Five s and d bosons between the U(5) and SU(3) limits: the lowest L = 0 level

In the interacting boson model of a nucleus, five bosons occupy one s and five d states. With n_d the number of d bosons, d̃_m = (−1)^m d_(−m) and T_k = [d† × d̃] coupled to rank k,
H = 20 n_d − Q·Q − 2 T₃·T₃, Q = d†s + s†d̃ − (√7/2) T₂,
in units of the quadrupole strength. Bound E, the lowest energy with angular momentum L = 0.

After allowing for any numerical error, bounds are rounded outwards (lower ones down, upper ones up), and gaps come from the printed numbers. In the pair matrices, diagonal elements are rounded down, and the others away from zero.

Q is a generator of SU(3), and Q·Q = C/2 − 3L(L + 1)/8, with the Casimir C = λ² + μ² + λμ + 3λ + 3μ. Also T₃·T₃ = τ(τ + 3)/2 − L(L + 1)/10, with τ the d bosons' seniority. So at L = 0, H = f − 0.5 C, with f = 20 n_d − τ(τ + 3), and E is at least the sum of the parts' minima. This L allows τ = 0, 3 with n_d = τ, τ + 2, …, and f is least at n_d = 0, τ = 0. With C ≤ 10·13 (at λ = 10, μ = 0), E ≥ 0 − 65 ≥ −65.00.

H is also a sum over 10 pairs, once one-body terms are shared among 4 partners. On the pair states (s², d²) of spin 0, (sd, d²) of spin 2 and d² of spin 4, the pair Hamiltonian, rounded so that its lowest eigenvalues can only fall, is [−2.5, −4.4722; −4.4722, 9.325], [0.3625, 3.7417; 3.7417, 4.775] and 5.825, with lowest eigenvalues ≥ −4.0009, −1.775 and 5.825. So E ≥ 10·(−4.0009) ≥ −40.01. Fixing ⟨L·L⟩ = 0 gives −34.80. That optimum is no state, since its unrounded moments give ⟨T₃·T₃⟩ ≈ −0.60.

Squares of one-body operators can't be negative, so they can be subtracted from H first, as can any multiple of L·L, which vanishes in this sector. The best choice, rounded, is O₁†·O₁ + 0.765 L·L, with O₁ = −0.26 d†s + 0.97 s†d̃ + 0.33 (√7/2) T₂. The pair matrices become [−2.669, −3.3443; −3.3443, 15.2631], [−2.1609, 3.3034; 3.3034, 6.5859] and −3.2647, with lowest eigenvalues ≥ −3.2725, −3.2683 and −3.2647. So E ≥ 10·(−3.2725) ≥ −32.73. Unrounded, the bound is −32.72. Reoptimized, it falls to −33.91 without the squares of rank 2, while any other one kind can be left out to these digits.

The lowest L = 0 states of the three symmetry limits, and diagonalization (30 states), give upper bounds. The relaxations' moments are uncertified.
source | bound on E | ⟨n_d⟩ | ⟨n_d²⟩ | ⟨Q·Q⟩ | ⟨T₃·T₃⟩
U(5) vibrator | ≤ −24.99 | 0 | 0 | 25.00 | 0
O(6) γ-soft rotor | ≤ −17.99 | 1.67 | 4.33 | 51.33 | 0.00
SU(3) rotor | ≤ −10.82 | 2.96 | 10.16 | 65.00 | 2.54
diagonalization | ≤ −32.40 | 0.56 | 1.32 | 42.97 | 0.31
with squares (30 ms) | ≥ −32.72 | 0.60 | 1.58 | 44.03 | 0.38
pairs and L·L (30 ms) | ≥ −34.80 | 0.40 | 2.01 | 44.02 | −0.60
So −32.72 ≤ E ≤ −32.40, with the lower bound from the unrounded squares, which aren't printed. Relative to the quadrupole energy 42.97, the gaps are 76% for the separate Casimirs, 5.6% for pairs with ⟨L·L⟩ fixed and 0.74% with squares.

Two lower bounds and the upper bound, for even L up to 8:
L | Casimirs | with squares | E ≤
0 | −65.00 | −32.72 | −32.40
2 | −45.55 | −28.06 | −23.52
4 | −23.50 | −17.00 | −10.29
6 | 1.15 | 0.73 | 7.60
8 | 28.40 | 26.10 | 30.34
E(2) − E(0) lies between 4.34 and 9.20, and the ratio [E(4) − E(0)]/[E(2) − E(0)] between 1.70 and 5.10.